Magnetization curves of an Ising model on the sodalite net, with J₁, J₂, J₃ and J₄

The infinite sodalite net has sites (2,1,0), (1,2,0), (2,0,1), (0,2,1), (1,0,2), (0,1,2), repeated with periods (2,2,2), (2,−2,2) and (−2,2,2), with metric R² = x² + y² + z². Each site has a spin σ = ±1, and H = Σ J σᵢσⱼ, counting each pair once, with couplings labelled by symmetry class.

class | R² | example | pairs per site
1 | 2 | (2,1,0) to (1,2,0) | 2
2 | 4 | (2,−1,0) to (2,1,0) | 1
3 | 6 | (1,2,0) to (2,0,1) | 4
4 | 8 | (2,1,0) to (0,1,2) | 2

Bound the least energy per site E₀ at each magnetization M from 0 to 1, for (J₁, J₂, J₃, J₄) = (6, 3, 1, 1), (3, 1, 1, 1), (12, 3, 1, 2), (6, −1, 1, 1) and (12, 11, 10, 10).

With spatial averages M = ⟨σ⟩ and C = ⟨σᵢσⱼ⟩, the energy per site is E = 2J₁C₁ + J₂C₂ + 4J₃C₃ + 2J₄C₄. An inequality that holds in every state of a small cluster can be averaged over all the cluster's symmetry images. That makes it a linear constraint on these moments in any configuration, periodic or not. Below, a, b, c, … are the values on a cluster's sites, in order, and brackets give the classes of their pairs. Coexisting domains of two structures attain the chord between their points (M, E). Kanamori's method proves a chord to be E₀ by writing E minus the chord as a sum of nonnegative terms.

For (6, 3, 1, 1), E = 12C₁ + 3C₂ + 4C₃ + 2C₄. A search of periodic cells suggests these structures, with moments (M, C₁, C₂, C₃, C₄):
I: σ = −1 only at (1,2,0), (3,2,0), (2,0,1), (0,1,2), (0,3,2), (2,0,3), with periods (4,0,0), (0,4,0), (0,0,4) (12-site cell); (0, −1, 1, 1, −1); E = −7
II: σ = −1 only where 3x + z ≡ 1, 7 mod 8 (12-site cell); (1/3, −1/3, 1/3, 0, 1/3); E = −7/3
III: σ = −1 only at (3,2,0), (2,0,1), (0,1,2), with periods (2,2,2), (2,−2,2), (4,0,−4) (12-site cell); (1/2, 0, 0, 1/3, 0); E = 4/3
IV: σ = −1 only at (2,0,1), with periods (2,2,2), (2,−2,2), (−2,2,2) (6-site cell); (2/3, 1/3, 1/3, 1/3, 1/3); E = 7
V: σ = +1 everywhere; (1, 1, 1, 1, 1); E = 21

On the square a (2,0,−1), b (2,−1,0), c (2,1,0), d (2,0,1) [ab, ac, bd, cd in class 1; ad, bc in 2], ⟨(a+b+c+d−1)²⟩ = 5 − 8M + 8C₁ + 4C₂ ≥ 1, as the sum is odd, so L₁ = 1 − 2M + 2C₁ + C₂ ≥ 0.
On the 4-site cluster a (2,1,0), b (1,2,0), c (2,0,1), d (0,2,1) [ab, ac, bd in 1; ad, bc in 3; cd in 4], ⟨(a+b+c+d−1)²⟩ = 5 − 8M + 6C₁ + 4C₃ + 2C₄ ≥ 1, so L₂ = 2 − 4M + 3C₁ + 2C₃ + C₄ ≥ 0.
Chord I–II is exact, as E − (14M − 7) = 3L₁ + 2L₂ ≥ 0.
On (2,1,0), (1,2,0) [in class 1], L₃ = ⟨(1−a)(1−b)⟩ = 1 − 2M + C₁ ≥ 0.
On the regular hexagon a (2,1,0), b (1,2,0), c (2,0,1), d (0,2,1), e (1,0,2), f (0,1,2) [ab, ac, bd, ce, df, ef in 1; ad, ae, bc, bf, cf, de in 3; af, be, cd in 4], ⟨(a+b+c+d+e+f−3)²⟩ = 15 − 36M + 12C₁ + 12C₃ + 6C₄ ≥ 1, so L₄ = 7 − 18M + 6C₁ + 6C₃ + 3C₄ ≥ 0.
Chord II–III is exact, as E − (22M − 29/3) = 3L₁ + 2L₃ + (2/3)L₄ ≥ 0.
On (2,−1,0), (2,1,0) [in class 2], L₅ = ⟨(1−a)(1−b)⟩ = 1 − 2M + C₂ ≥ 0.
Chord III–IV is exact, as E − (34M − 47/3) = 8L₃ + (2/3)L₄ + 3L₅ ≥ 0.
On (2,1,0), (0,1,2) [in class 4], L₆ = ⟨(1−a)(1−b)⟩ = 1 − 2M + C₄ ≥ 0.
On (1,2,0), (2,0,1) [in class 3], L₇ = ⟨(1−a)(1−b)⟩ = 1 − 2M + C₃ ≥ 0.
Chord IV–V is exact, as E − (42M − 21) = 12L₃ + 3L₅ + 2L₆ + 4L₇ ≥ 0.

So in a field, with energy E − hM, M = 0 for 0 < h < 14, M = 1/3 for 14 < h < 22, M = 1/2 for 22 < h < 34, M = 2/3 for 34 < h < 42 and M = 1 for h > 42. A linear program at fixed M also bounds E₀, starting from the range that the one-site moment leaves each term alone (Fréchet's inequalities). The table gives its bound at the M of I, II, III and IV as larger clusters are admitted, and the worst gap there, relative to the 7 by which I beats a random arrangement with the same M, which has E = 0.

M | 0 | 1/3 | 1/2 | 2/3 | gap
each term alone (Fréchet) | −21 | −7 | 0 | 7 | 200%
plus L on ≤ 4 sites | −7 | −7/3 | 0 | 7 | 19%
plus L on ≤ 6 sites | −7 | −7/3 | 4/3 | 7 | 0

For (3, 1, 1, 1), E = 6C₁ + C₂ + 4C₃ + 2C₄. The candidates are:
VI: σ = −1 only at (2,1,0), (1,2,0), (2,0,1), with periods (2,2,2), (2,−2,2), (−2,2,2) (6-site cell); (0, 0, −1, 0, −1); E = −3
VII: σ = −1 only where y − z ≡ 3 mod 4 (6-site cell); (1/3, 0, −1/3, 0, −1/3); E = −1
III: M = 1/2, E = 4/3
IV: M = 2/3, E = 13/3
V: M = 1, E = 13

On the sites of L₄, ⟨(a+b+c+d+e+f−1)²⟩ = 7 − 12M + 12C₁ + 12C₃ + 6C₄ ≥ 1, so L₈ = 1 − 2M + 2C₁ + 2C₃ + C₄ ≥ 0.
Chord VI–VII is exact, as E − (6M − 3) = L₁ + 2L₈ ≥ 0.
Chord VII–III is exact, as E − (14M − 17/3) = L₁ + (2/3)L₄ ≥ 0.
Chord III–IV is exact, as E − (18M − 23/3) = 2L₃ + (2/3)L₄ + L₅ ≥ 0.
Chord IV–V is exact, as E − (26M − 13) = 6L₃ + L₅ + 2L₆ + 4L₇ ≥ 0.
So M = 0 for 0 < h < 6, M = 1/3 for 6 < h < 14, M = 1/2 for 14 < h < 18, M = 2/3 for 18 < h < 26 and M = 1 for h > 26. At M = 0 the linear program's bound, with Fréchet's inequalities always kept, drops from −3 to −5 without L₁ and −5 without L₈. No other single L matters there.

For (12, 3, 1, 2), E = 24C₁ + 3C₂ + 4C₃ + 4C₄. The candidates are:
I: M = 0, E = −21
VIII: σ = −1 only at (0,1,−2), (0,3,−2), (2,0,−1), (2,4,−1), (1,−2,0), (3,−2,0), (1,2,0), (2,0,1), (2,4,1), (0,1,2), (0,3,2), (0,−2,3), (2,−1,4), (1,2,4), (3,2,4), (2,5,4), (0,−2,5), with periods (4,0,0), (0,8,0), (0,0,8) (48-site cell); (7/24, −5/12, 5/12, 5/12, −5/12); E = −35/4
IX: σ = −1 only at (0,1,−2), (2,−1,0), (1,2,0), (3,2,0), (−2,0,1), (0,1,2), (2,0,3), with periods (4,4,0), (4,0,4), (0,4,4) (24-site cell); (5/12, −1/6, 1/6, 1/3, −1/6); E = −17/6
III: M = 1/2, E = 4/3
IV: M = 2/3, E = 35/3
V: M = 1, E = 35

Chord I–VIII is exact, as E − (42M − 21) = 3L₁ + 14L₃ + 2L₆ + 2L₈ ≥ 0.
Chord VIII–IX is not proved: E − ((142/3)M − 205/9) = 3L₁ + 14L₃ + (4/9)L₄ + 2L₆ + (2/3)L₈ ≥ 0 falls 2/9 short, at moments (1/3, −1/3, 1/3, 1/3, −1/3) for which no structure was found.
Chord IX–III is exact, as E − (50M − 71/3) = 3L₁ + 14L₃ + (2/3)L₄ + 2L₆ ≥ 0.
Chord III–IV is exact, as E − (62M − 89/3) = 20L₃ + (2/3)L₄ + 3L₅ + 2L₆ ≥ 0.
Chord IV–V is exact, as E − (70M − 35) = 24L₃ + 3L₅ + 4L₆ + 4L₇ ≥ 0.
So M = 0 for 0 < h < 42, M = 1/2 for 50 < h < 62, M = 2/3 for 62 < h < 70 and M = 1 for h > 70. This leaves out the structures next to an unproved chord. At M = 0 the linear program's bound drops from −21 to −27 without L₁. No other single L matters there.

For (6, −1, 1, 1), E = 12C₁ − C₂ + 4C₃ + 2C₄. The candidates are:
I: M = 0, E = −11
X: σ = −1 only where x ≡ 1 mod 2 (6-site cell); (1/3, −1/3, 1, −1/3, 1); E = −13/3
XI: σ = −1 only at (0,1,2), (0,3,2), with periods (4,0,0), (0,4,0), (0,0,4) (12-site cell); (2/3, 1/3, 1, 1/3, 1/3); E = 5
V: M = 1, E = 17

Chord I–X is exact, as E − (20M − 11) = 8L₃ + 2L₈ + (1 − C₂) ≥ 0.
Chord X–XI is exact, as E − (28M − 41/3) = 8L₃ + (2/3)L₄ + (1 − C₂) ≥ 0.
Chord XI–V is exact, as E − (36M − 19) = 12L₃ + 2L₆ + 4L₇ + (1 − C₂) ≥ 0.
So M = 0 for 0 < h < 20, M = 1/3 for 20 < h < 28, M = 2/3 for 28 < h < 36 and M = 1 for h > 36.

For (12, 11, 10, 10), E = 24C₁ + 11C₂ + 40C₃ + 20C₄. The candidates are:
VI: M = 0, E = −31
VII: M = 1/3, E = −31/3
XII: σ = −1 only at (3,2,−4), (1,0,−2), (2,0,−1), (0,2,1), (0,1,2), (2,3,4), (2,0,5), (0,2,7), with periods (4,0,0), (0,4,0), (0,0,12) (36-site cell); (5/9, 1/3, 1/9, 1/9, 1/9); E = 143/9
IV: M = 2/3, E = 95/3
V: M = 1, E = 95

On the tetrahedron a (2,0,−1), b (1,2,0), c (3,2,0), d (2,0,1) [ad, bc in 2; ab, ac, bd, cd in 3], ⟨(a+b+c+d−1)²⟩ = 5 − 8M + 4C₂ + 8C₃ ≥ 1, so L₉ = 1 − 2M + C₂ + 2C₃ ≥ 0.
Chord VI–VII is exact, as E − (62M − 31) = 3L₅ + 8L₆ + 12L₈ + 8L₉ ≥ 0.
On a (1,−2,0), b (3,−2,0), c (2,−1,0), d (2,1,0), e (1,2,0), f (3,2,0), g (0,−2,1), k (4,−2,1), l (2,0,1), m (0,2,1), o (4,2,1), p (0,−1,2), r (4,−1,2), s (1,0,2), t (3,0,2), u (0,1,2), v (4,1,2), add these lines, whose means follow the arrows:
  −3(a + b + e + f + g + k + m + o + p + r + u + v) − 6(c + d + s + t) − 10l → −70M
  ac + ag + bc + bk + cl + de + df + dl + em + fo + gp + kr + ls + lt + mu + ov + ps + rt + su + tv → 20C₁
  cd + st → 2C₂
  al + ap + bl + br + cg + ck + cs + ct + dm + do + ds + dt + el + eu + fl + fv + gs + kt + lp + lr + lu + lv + ms + ot → 24C₃
  as + bt + cp + cr + du + dv + es + ft + gl + kl + lm + lo → 12C₄
Over 2¹⁷ states the least sum is −28, so L₁₀ = 14 − 35M + 10C₁ + C₂ + 12C₃ + 6C₄ ≥ 0.
On a cluster of 15 sites, optimized weights (not listed), checked on all 2¹⁵ states, give L₁₁ = 22 − 45M − 2C₁ + 9C₂ + 22C₃ + 8C₄ ≥ 0.
Chord VII–XII is not proved: E − (118M − 953/19) = (78/19)L₅ + (42/19)L₆ + (21/19)L₉ + (47/19)L₁₀ + (7/19)L₁₁ ≥ 0 falls 28/57 short, at moments (8/19, 7/38, −3/19, 0, −3/19) for which no structure was found.
Chord XII–IV is exact, as E − (142M − 63) = 4L₄ + 11L₅ + 8L₆ + 16L₇ ≥ 0.
Chord IV–V is exact, as E − (190M − 95) = 24L₃ + 11L₅ + 20L₆ + 40L₇ ≥ 0.
So M = 0 for 0 < h < 62, M = 2/3 for 142 < h < 190 and M = 1 for h > 190. This leaves out the structures next to an unproved chord. At M = 0 the linear program's bound drops from −31 to −41 without L₈ and −103/3 without L₉. No other single L matters there.

The searches whose results were kept took 2 s.